Moment hierarchy for the mixed-field Ising antiferromagnet on the J₁–J₂–J₃ honeycomb lattice, J = (1, 1, 0.5), g = 2.5, h = 5

Spins 1/2 with Pauli matrices X, Y, Z sit on the infinite J₁–J₂–J₃ honeycomb lattice. Its 2D cell has two sites (A1, A2), and A2(−1,0) is A2 shifted by (−1,0) cells. Each cell's twelve bonds form three symmetry classes:
class 1, J₁ = 1: A1–A2, A1–A2(−1,0), A1–A2(0,−1) (first neighbours, making a connected net)
class 2, J₂ = 1: A1–A1(1,0), A1–A1(0,1), A1–A1(1,−1), A2–A2(1,0), A2–A2(0,1), A2–A2(1,−1) (second neighbours, making separate nets)
class 3, J₃ = 0.5: A1–A2(1,−1), A1–A2(−1,1), A1–A2(−1,−1) (third neighbours, making separate nets)
H = Σ J ZᵢZⱼ − h Σ Xᵢ − g Σ Zᵢ counts each bond once, with g = 2.5 and h = 5. Bound the ground-state energy per site, e.

Bounds and proved ranges are rounded outwards (lower ends down, upper ends up). Gaps and percentages come from the printed numbers.

Let z₁, z₂, z₃ be the means of ⟨ZZ⟩ over each class, x that of ⟨X⟩ over the sites and m that of ⟨Z⟩ over the sites. Then e = 1.5 z₁ + 3z₂ + 0.75 z₃ − 5x − 2.5 m. Squares give a first bound. Products are symmetrized, so that anticommuting strings cancel, and a string outside H is bounded by ±1.
Call A1 site 0 and A2, A2(−1,0), A2(0,−1), A1(1,0), A1(−1,0), A1(0,1), A1(0,−1), A1(1,−1), A1(−1,1), A2(1,−1), A2(−1,1), A2(−1,−1) sites 1 to 12, with T₁ = Z₀Z₁+Z₀Z₂+Z₀Z₃, T₂ = Z₀Z₄+Z₀Z₅+Z₀Z₆+Z₀Z₇+Z₀Z₈+Z₀Z₉, T₃ = Z₀Z₁₀+Z₀Z₁₁+Z₀Z₁₂, T₄ = X₀ and T₅ = Z₀. For V = −1.15 − 0.08 T₁ − 0.09 T₂ − 0.04 T₃ + T₄ + 0.28 T₅,
  0 ≤ V² = 1.3225 + 0.184 T₁ + 0.207 T₂ + 0.092 T₃ − 2.3 T₄ − 0.644 T₅ + 0.0064 T₁² + 0.0144 T₁T₂ + 0.0064 T₁T₃ − 0.16 T₁T₄ − 0.0448 T₁T₅ + 0.0081 T₂² + 0.0072 T₂T₃ − 0.18 T₂T₄ − 0.0504 T₂T₅ + 0.0016 T₃² − 0.08 T₃T₄ − 0.0224 T₃T₅ + T₄² + 0.56 T₄T₅ + 0.0784 T₅².
On average T₁ = 3z₁, T₂ = 6z₂, T₃ = 3z₃, T₄ = x, T₅ = m, T₁² = 3 + 6z₂, T₁T₂ ≤ 6 + 6z₁ + 6z₃, T₁T₃ ≤ 3 + 6z₂, T₁T₄ = 0, T₁T₅ = 3m, T₂² ≤ 24 + 12z₂, T₂T₃ ≤ 12 + 6z₁, T₂T₄ = 0, T₂T₅ = 6m, T₃² ≤ 9, T₃T₄ = 0, T₃T₅ = 3m, T₄² = 1, T₄T₅ = 0 and T₅² = 1, so 0.6816 z₁ + 1.416 z₂ + 0.3624 z₃ − 2.3 x − 1.148 m ≥ −2.8209.
Multiplying by 125/59 gives e ≥ −5.97649 + R, with the remainder R = 0.05594 z₁ − 0.0178 z₃ − 0.12712 x − 0.0678 m (rounded away from zero). Since z₁ ≥ −1, z₃ ≤ 1, x ≤ 1 and m ≤ 1, R ≥ −0.26866. So e ≥ −6.2452.

Any state bounds e from above. These repeat a unit along the given cell vectors, perhaps with commuting or disjoint gates on top, so that interval arithmetic can evaluate them on the infinite lattice.
optimized unit | repeated by | e ≤
two unentangled spins | (1,0) (0,1) | −5.2011
two spins with 12 commuting gates exp(−iθSᶻSᶻ), one a bond, in local axes | (1,0) (0,1) | −5.3572
one 16-site cluster | (3,−2) (1,2) | −5.3114
one 14-site cluster joined by three 4-site gates | (2,−3) (1,2) | −5.3423

The matrix ⟨P†Q⟩ over any list of operators is positive semidefinite in every state. A ground state averaged over symmetries keeps its energy, so entries can be equated under translations and 12 point operations, and many vanish or coincide by spin symmetries and time reversal. Optimizing over the remaining entries, or moments, is a semidefinite program, whose dual certificate is verified in interval arithmetic. The list is centred on A1, with 1 included, and reach is the sum of an operator's sites' distances from the centre, in bonds. For example, with A1, A2, A1(1,0), A2(1,−1) as sites 0 to 3, the matrix's real part includes
P \ Q | Z₀ | Z₁ | Z₂ | Z₃ | iY₀
Z₀ | 1 | z₁ | z₂ | z₃ | x
Z₁ | z₁ | 1 | z₁ | z₂ | 0
Z₂ | z₂ | z₁ | 1 | z₁ | 0
Z₃ | z₃ | z₂ | z₁ | 1 | 0
iY₀ | x | 0 | 0 | 0 | 1

rung | operators added (how many) | moments | e ≥ | relative gap to −5.3572 | uncertified z₁, z₂, z₃, x, m | seconds
1 | X, Y, Z to reach 1 (39); H's own bond strings to reach 1 (12) | 61 | −5.3961 | 0.73% | −0.03, −0.07, −0.01, 0.95, 0.15 | <0.1
2 | X, Y, Z to reach 2 (111); H's own bond strings to reach 2 (45) | 253 | −5.3710 | 0.26% | −0.03, −0.05, −0.002, 0.96, 0.15 | 0.5
3 | other Pauli strings on bonds to reach 1 (96) | 873 | −5.3681 | 0.20% | −0.03, −0.05, −0.001, 0.96, 0.15 | 1
4 | X, Y, Z to reach 4 (363) | 2405 | −5.3669 | 0.18% | −0.03, −0.04, 0.001, 0.96, 0.15 | 18

Starting from rung 3's −5.3681, each group of operators is either dropped or extended by one shell, and the extensions' gains were used to choose rung 4:
operators | e ≥ if dropped | next reach (how many) | moments | e ≥ if extended
X, Y, Z | −5.4046 | 3 (219) | 1542 | −5.3670
H's own bond strings | −5.3681 | 3 (111) | 1395 | −5.3680
other Pauli strings on bonds | −5.3710 | not run | – | –
Dropping X, Y, Z costs most, 0.0365 or 335% of that rung's gap. Of the extensions that were run, that of X, Y, Z gains most, 0.0011 or 10% of that rung's gap.

Rung 4 raises the −6.2452 worked out above to −5.3669, with a separate certificate that isn't printed. So −5.3669 ≤ e ≤ −5.3572, which is 0.1561 to 0.1658 below the unentangled state's −5.2011. Diagonalizing 16 sites with periods (3,−2) (1,2) gives an uncertified −5.3519, which the upper bound rules out for the infinite lattice. Minimizing and maximizing a mean under rung 3 and e ≤ −5.3572 bounds it too.
symmetry-averaged mean | rung 4, uncertified | best trial state | proved range
z₁ | −0.026 | −0.024 | −0.060 to 0.008
z₂ | −0.044 | −0.037 | −0.072 to −0.018
z₃ | 0.001 | 0.007 | not run
x | 0.963 | 0.967 | not run
m | 0.153 | 0.154 | 0.116 to 0.190
ZZ on A1–A2(1,0) (2 steps) | 0.041 | not run | 0.012 to 0.070
ZZ on A1–A1(1,1) (2 steps) | 0.041 | not run | 0.009 to 0.084
ZZ on A1–A2(1,1) (3 steps) | 0.017 | not run | −0.051 to 0.076
ZZ on A1–A2(2,0) (3 steps) | 0.020 | not run | not run
ZZ on A1–A2(2,1) (4 steps) | 0.026 | not run | not run

At other values of h, rung 3 and a state with commuting gates, its repeating unit and angles chosen afresh for each row, give these bounds, beside some of the rung's uncertified means:
h | e ≥ | e ≤ | relative gap | x | ZZ on A1–A2(1,0)
2 | −2.5856 | −2.5118 | 2.9% | 0.84 | 0.08
3 | −3.4755 | −3.4438 | 0.92% | 0.92 | 0.06
4 | −4.4123 | −4.3949 | 0.40% | 0.95 | 0.05
6 | −6.3343 | −6.3270 | 0.12% | 0.97 | 0.03
7 | −7.3072 | −7.3020 | 0.071% | 0.98 | 0.03
9 | −9.2657 | −9.2627 | 0.032% | 0.98 | 0.02